Zero-point isotope shift between ²³Na⁷²Ge and ²³Na⁷⁴Ge

The ⁴Σ⁻ state of ²³Na⁷²Ge, not rotating and with electron spin ignored, is modelled in cm⁻¹ on the whole line by

H = −0.9483979 d²/dx² + V, V = 12340y² − 200y³ + 2100y⁴ − 200y⁵, y = 1 − e⁻ˣ < 1.

Here x = 0.99(r − 2.723) for a bond length r in Å, and the reduced mass 17.42113 u gives the kinetic coefficient K = 0.9483979. V was fitted to CCSD(T)/def2-TZVPP energies from 2.40 to 3.30 Å (rms error 0.9 cm⁻¹ about its unrounded minimum) and made to keep a single well outside that range; the rounded numbers define H.

For ²³Na⁷⁴Ge (reduced mass 17.536 u) V is the same and K = 0.9421854. With E(K) the lowest eigenvalue, bound Δ = E(0.9483979) − E(0.9421854), and the rms spread of r in ²³Na⁷²Ge. All claims are about this model, not about experiment.

Bounds, including derived ones and any figure marked "at least", are rounded outwards (lower ones down, upper ones up). Percentages of Δ come from the printed bounds, and ⟨V⟩ is the printed upper bound less the kinetic energy.

Sturm's theorem gives V ≥ 12352(y − 3.3×10⁻⁵)² − 0.035, a Morse curve, so at each K used below

E(K) ≥ 0.999967√(12352K) − K/4 − 0.035.

This is 107.958 for ²³Na⁷²Ge and 107.604 for ²³Na⁷⁴Ge. The state exp(−px − be⁻ˣ) has kinetic energy Kp/2. For ²³Na⁷²Ge, p = 113.79 and b = 114.3 give 53.959099 and ⟨V⟩ ≈ 54.101789, so E ≤ 108.060888, with energy variance 0.08491. For ²³Na⁷⁴Ge, p = 114.19 and b = 114.7 give 53.794075 and ⟨V⟩ ≈ 53.912698, so E ≤ 107.706773, with energy variance 0.08165. From V ≥ 12400y² − 2, the next levels are at least 321.1 and 320.1. Temple's inequality subtracts 0.08491/213.04 and 0.08165/212.39, leaving the lower bounds 108.060488 and 107.706388.

Subtracting gives 0.25 ≤ Δ ≤ 0.46 with the Morse bound. But H is linear in K, so E(K) is concave, and the slope Δ/0.0062125 lies between those of chords reaching a distance h further out on either side, to fictitious masses. Errors in E are then multiplied by 0.0062125/h, while curvature costs more as h grows. With h = 0.1, the Morse formula gives E(1.0483979) ≥ 113.496 and E(0.8421854) ≥ 101.744, so

(113.496 − 108.060888)/0.1 ≤ Δ/0.0062125 ≤ (107.706773 − 101.744)/0.1, or 0.337 ≤ Δ ≤ 0.371.

The table repeats this with three grades of bound on E, each also calculated at the fictitious masses. The last multiplies the trial state by a sextic in y (5 ms per mass), which gives [108.0607774, 108.0607775] and [107.7066654, 107.7066655] for the two real ones.

Δ from | Morse | Temple | Temple, 7 functions
subtraction | [0.25, 0.46] | [0.35371, 0.35450] | [0.3541119, 0.3541121]
h = 0.5 | [0.31, 0.43] | [0.31, 0.43] | [0.31, 0.43]
h = 0.1 | [0.337, 0.371] | [0.344, 0.365] | [0.344, 0.365]
h = 0.04 | [0.333, 0.374] | [0.3498, 0.3587] | [0.3498, 0.3586]
h = 0.009 | [0.28, 0.43] | [0.3524, 0.3559] | [0.3526, 0.3556]
h = 0.002 | [0.03, 0.68] | [0.3521, 0.3561] | [0.3533, 0.3549]

With the Morse bound, chords at h = 0.1 narrow the width from 59% of Δ to 9.6%. With Temple's, subtraction (0.22% of Δ) beats the best chords (0.99%, at h = 0.009). With 7 functions, subtraction (5.6×10⁻⁵% of Δ) beats the best chords (0.45%, at h = 0.002). The table's best ends give 0.3541119 ≤ Δ ≤ 0.3541121 cm⁻¹. The harmonic rule √12340·(√0.9483979 − √0.9421854) = 0.354905 is too high by at least 0.00079; less the Morse term 0.0062125/4 it is 0.353352, too low by at least 0.00075.

The slope dE/dK is ⟨−d²/dx²⟩. Chords to K = 0.9483979 ± 0.0009, with 11 functions, put it between 56.892 and 56.92, so Heisenberg's inequality gives Var x ≥ 1/(4·56.92). In the other direction, the sum rule Σₙ(Eₙ − E₀)|x₀ₙ|² = 0.9483979 gives Var x ≤ 0.9483979/(E₁ − E₀). From V ≥ 12400y² − 2, E₂ ≥ 534, and Lehmann's method with 10 functions proves E₁ − E₀ ≥ 214.897. Dividing by the scale 0.99 Å⁻¹, the rms spread of r in ²³Na⁷²Ge lies in [6.694, 6.711] pm. A grid solution has 6.703 pm, with 0.45% of the sum rule beyond n = 1 (both uncertified). The harmonic value 6.68757 pm is too low by at least 0.0064 pm.

Gaps and ratios use the printed bounds unless stated. Intermediate decimals and uncertified values are each rounded from full precision.